Lower bounds from spin-reflection positivity for an acyclic C₁₂H₁₄ non-Kekulé diradical in the Pariser–Parr–Pople model

The molecule is C₁₂H₁₄, with the SMILES [CH2]C(=C)C=CC=CC(=C)C([CH2])=C. Its 12 carbons, numbered in that order, have one π orbital each, and the 11 bonds are 1–2–3, 4–5–6–7–8–9, 10–11, 2–4, 8–10 and 10–12. The Hamiltonian is H = −t Σ hᵢⱼ + U Σ nᵢ↑nᵢ↓ + Σ Vᵢⱼ(nᵢ − 1)(nⱼ − 1), where hᵢⱼ = Σσ (c†ᵢσ cⱼσ + h.c.) hops along a bond. Here t = 2.4 eV and U = 11.13 eV. The geometry is idealized as flat, with bonds of 1.4 Å and 120° angles; 1–2–4–5, 2–4–5–6, 4–5–6–7, 5–6–7–8, 6–7–8–10 and 7–8–10–11 are trans. The last sum has each pair of atoms once. At r Å apart, Vᵢⱼ is the Mataga–Nishimoto form U/(1 + Ur/14.4) rounded to 0.01 eV, which at the shortest distances gives 5.35 eV at 1.40 Å, 3.87 eV at 2.425 Å and 3.52 eV at 2.80 Å.

E(M) is the lowest energy of this finite lattice model with 12 π electrons and Sᶻ = M, that is, with total spin at least M. We certify these energies and the spin gap.

Bounds are rounded outwards (lower ones down, upper ones up), unless marked ≈. Differences and percentages come from the printed numbers.

Atoms 1, 3, 4, 6, 8, 11 and 12 form one sublattice, against five in the other, and we start from half the difference, M = 1. Exchange particles and holes for the down spins, with a sign on one sublattice. A state becomes a 792×792 matrix W, indexed by the occupations a of seven up electrons and b of seven down holes. H acts as L(W) = TW + WT + D∘W, where T is the spinless hopping, ∘ multiplies entries, and D(a, b) = ½Σᵢⱼ Vᵢⱼ(aᵢ − bᵢ)(aⱼ − bⱼ) with Vᵢᵢ = 11.13 eV. Moving one electron from atom 1 to 2 costs D = 11.13 − 5.35 = 5.78 eV. The matrix V has no eigenvalue below 4.61 eV, so the cross term −a·Vb is minus a Gram matrix.

Replacing a Hermitian W by |W| can't raise that term and changes no other, so some lowest state has W₀ ⪰ 0 (Lieb). If W ≻ 0 and L(W) ⪰ eW, then E(1) tr(W₀W) = tr(W₀L(W)) ≥ e tr(W₀W). This matrix form of Barta's bound needs only 792×792 factorizations for 627,264 amplitudes. The Hückel levels are ±5.035, ±4.545, ±3.394, ±2.234, ±0.918 and 0 (twice) eV. W = 1 has L(W) = 2T, so the lowest seven give e ≈ 2×(−16.126) = −32.252 eV. The best determinant found gives −17.42472 eV and a converged Lanczos vector −19.34021 eV. Errors below are measured from the latter, as shares of the correlation energy between the two, 1.91549 eV.

The matrix exp(−βT) is a projected spin-density-wave state, and multiplying its entries by exp(−gD), a Jastrow factor, keeps it positive (β and g are in 1/eV). With tr W² = 1 and δ = 10⁻⁷ added to the diagonal, the largest e and the Rayleigh quotient bracket E(1) (a dash is below −100):

β | g = 0 | g = 0.02 | g = 0.05 | g = 0.07 | g = 0.1
0.15 | [−23.4, −13.9] | [−24.0, −13.1] | [−24.9, −11.7] | [−25.5, −10.8] | [−26.3, −9.5]
0.3 | [−68, −17.4] | [−27.6, −17.3] | [−21.5, −16.8] | [−22.1, −16.1] | [−23.1, −14.9]
0.4 | [–, −17.5] | [−59, −17.9] | [−21.3, −18.0] | [−21.0, −17.6] | [−21.9, −16.7]
0.7 | [–, −16.6] | [–, −17.6] | [−39, −18.56] | [−25.3, −18.77] | [−21.5, −18.54]
1.5 | [–, −15.5] | [–, −16.8] | [−67, −18.1] | [−48, −18.67] | [−37, −18.83]
3 | [–, −15.2] | [–, −16.5] | [−86, −18.0] | [−66, −18.55] | [−53, −18.79]

The best lower bound here, at β = 0.4 and g = 0.07, errs by 87%, and the best upper bound, at β = 1.5 and g = 0.1, by 27%. The latter state's own lower bound is worse than that of W = 1. Lanczos vectors grown from W = 1 needn't be positive, so δ is tuned for their lower bounds.

steps | least eigenvalue of W | δ | E(1) ≥ | error | E(1) ≤ | error
4 | −0.03 | 0.1 | −25.14 | 303% | −15.891 | 180%
8 | −0.01 | 0.1 | −22.06 | 142% | −18.679 | 35%
12 | −0.01 | 0.1 | −25.62 | 328% | −19.120 | 11%
16 | −0.02 | 0.3 | −28.04 | 454% | −19.298 | 2.2%
24 | −3×10⁻⁴ | 0.003 | −24.41 | 265% | −19.3391 | 0.058%
32 | −5×10⁻⁵ | 3×10⁻⁴ | −21.22 | 98% | −19.34019 | 0.0010%

After 128 Lanczos steps, W's eigenvalues begin 0.821, 0.292, 0.202, 0.197 and 0.191, and 14 of the 792 are below 10⁻⁷. With δ = 10⁻⁹ it proves −19.34023 ≤ E(1) ≤ −19.34021 eV, in 12 s. Other sectors go the same way.

M | size of W | free electrons | E(M) ≥ | E(M) ≤ | E(M) − E(M − 1)
0 | 924 | −32.252 | −19.3403 | −19.3402 | –
1 | 792 | −32.252 | −19.3403 | −19.3402 | [−0.0001, 0.0001]
2 | 495 | −30.416 | −18.2710 | −18.2709 | [1.0692, 1.0694]
3 | 220 | −25.948 | −15.5988 | −15.5987 | [2.6721, 2.6723]
4 | 66 | −19.160 | −11.4234 | −11.4233 | [4.1753, 4.1755]
5 | 12 | −10.070 | −5.9761 | −5.9760 | [5.4472, 5.4474]
6 | 1 | 0.000 | 0.0000 | 0.0000 | [5.9760, 5.9761]

So E(1) belongs to a triplet, no state lies more than 0.0001 eV below it, and the lowest state of higher spin is 1.0692 to 1.0694 eV above it, against 1.836 eV for free electrons.